Is there a gap in a qubit chain with the moves 010 ↔ 100 and 101 ↔ 110?

Each site of an infinite chain has the states |0⟩, |1⟩, and H = Σhᵢ, where hᵢ acts on 3 consecutive sites as P₁ + P₂ + 2P₃, with orthogonal projectors on
P₁: 2|010⟩ − |100⟩
P₂: |101⟩ − 2|110⟩
P₃: the span of |000⟩, |001⟩
Bound Δ, the infimum of the positive spectrum over all finite defects and domain walls between zero-energy states.

All bounds are rounded outwards (lower ones down, upper ones up). The percentage width comes from the printed bounds, as does the percentage after “at least”, which is rounded down.

The moves conserve the count N(1). Up to period 3, the repeating pattern on which no term acts is 1.

Upper bounds. H maps a finite defect in such patterns only to other shapes and positions of it, and any positive level among these is at least Δ (z is the Bloch phase per step, tried at ±1). A search of hundreds of defects for low levels gave this example:
- …111 0 111… only hops, in steps of 1. On it 5H = 5 − 2z − 2z⁻¹. At z = 1 this is 1/5.

On 4 sites, h₁+h₂ splits the strings on which it acts into connected classes:
0000 (and 1 more with this spectrum): 4
0010 0100 1000: [[14,−2,0], [−2,5,−2], [0,−2,11]]/5, characteristic polynomial 25x³ − 150x² + 271x − 134, eigenvalues 0.805, 2.30, 2.90
0011: 2
0101 0110 1001: [[5,−2,−2], [−2,4,0], [−2,0,11]]/5, characteristic polynomial 25x³ − 100x² + 111x − 32, eigenvalues 0.451, 1.22, 2.33
1010 1100: [[5,−4], [−4,5]]/5, eigenvalues 1/5, 9/5
1011 1101 1110: [[1,−2,0], [−2,5,−2], [0,−2,4]]/5, eigenvalues 0, 3/5, 7/5

On 5 sites, h₁+h₂+h₃ has these lowest classes:
00101 00110 01001 10001: [[15,−2,−2,0], [−2,14,0,0], [−2,0,15,−2], [0,0,−2,21]]/5, characteristic polynomial 125x⁴ − 1625x³ + 7785x² − 16295x + 12578, eigenvalues 2.35, 2.84, 3.47, 4.33
00111: 2
01010 01100 10010 10100 11000: [[9,−4,−2,0,0], [−4,5,0,0,0], [−2,0,15,−2,0], [0,0,−2,6,−4], [0,0,0,−4,15]]/5, characteristic polynomial 625x⁵ − 6250x⁴ + 22850x³ − 36900x² + 25149x − 5794, eigenvalues 0.485, 0.833, 2.17, 3.11, …
01011 01101 01110 10011: [[5,−2,0,−2], [−2,5,−2,0], [0,−2,4,0], [−2,0,0,11]]/5, characteristic polynomial 125x⁴ − 625x³ + 1035x² − 655x + 128, eigenvalues 0.355, 0.842, 1.47, 2.33
10101 10110 11001 11010 11100: [[6,−2,−4,0,0], [−2,5,0,−2,0], [−4,0,15,0,0], [0,−2,0,9,−4], [0,0,0,−4,5]]/5, characteristic polynomial 625x⁵ − 5000x⁴ + 14100x³ − 17050x² + 8699x − 1502, eigenvalues 0.362, 0.652, 1.29, 2.38, …
10111 11011 11101 11110: [[1,−2,0,0], [−2,5,−2,0], [0,−2,5,−2], [0,0,−2,4]]/5, characteristic polynomial x(x − 1)(25x² − 50x + 17), eigenvalues 0, (5 − 2√2)/5, 1, (5 + 2√2)/5

A short certificate, checked exactly, is M = 0.87{h₁,h₂} + 0.13{h₂,h₃} + {h₁,h₃} + ΣᵢΣ_P aᵢ(P) g(P) Pᵢ ≥ 0, where h = Σg(P) P:
projector | g | a₁, a₂, a₃ | g − Σa
P₁ | 1 | 0.6, 0, 0.23 | 0.17
P₂ | 1 | 0.3, 0.45, 0.08 | 0.17
P₃ | 2 | 0.01, 1.2, 0.62 | 0.17
The anticommutators have total weight 1 at each distance up to 2, as in H², and farther terms commute and have products ≥ 0. So the translates of M add up to at most H² − 0.17H, and Δ ≥ 0.17.

Lower bounds. Let εₘ be the least nonzero level of m consecutive terms with open ends. Terms more than 2 apart commute, so their products are ≥ 0, and ‖h‖ ≤ 2. Squaring the block and adding its translates, as Knabe did, then gives Δ ≥ (mεₘ − 2² × 2)/(m − 2), which no length below makes positive. More flexibly, a semidefinite program makes Σᵢⱼhᵢhⱼ/(m − |i − j|) − γΣhᵢ/m + Y⊗1 − 1⊗Y ≥ 0 on the block, where Y acts on the excited states of m − 1 terms, within each class of strings that they connect. Over all translates Y cancels and only distant products are missing, so H² ≥ γH and Δ ≥ γ.
m | largest matrix | εₘ ≥ | in the class of | unknowns in Y | γ | seconds
3 | 5 | 0.3545 | 01011 | 21 | 0.199999 | 0.05
4 | 9 | 0.3057 | 010111 | – | not run | 0.01
5 | 14 | 0.2773 | 0101111 | – | not run | 0.02
6 | 28 | 0.2591 | 01011111 | – | not run | 0.03
7 | 48 | 0.2467 | 010111111 | – | not run | 0.05
8 | 90 | 0.2379 | 0101111111 | – | not run | 0.09
9 | 165 | 0.2313 | 01011111111 | – | not run | 0.2

What mattered at m = 3. Each version of that inequality is limited by a worst block state (uncertified), whose products at distance 0, 1, … add up to about the best γ, in units of its energy. With Y = 0 it has 3, 55, 42% of its energy on successive terms, whereas Y forces equal shares.
version | % of its energy in the leading parts of h | products by distance | γ
Y = 0 | P₁: 50, P₂: 35, P₃: 15 | 1.149, −0.829, −0.533 | none
full | P₂: 100 | 1.000, −0.800, ≈0 | 0.199999

So 0.199999 ≤ Δ ≤ 1/5, a width of under 0.001% of the upper bound. The level ε₉ exceeds Δ by at least 15%.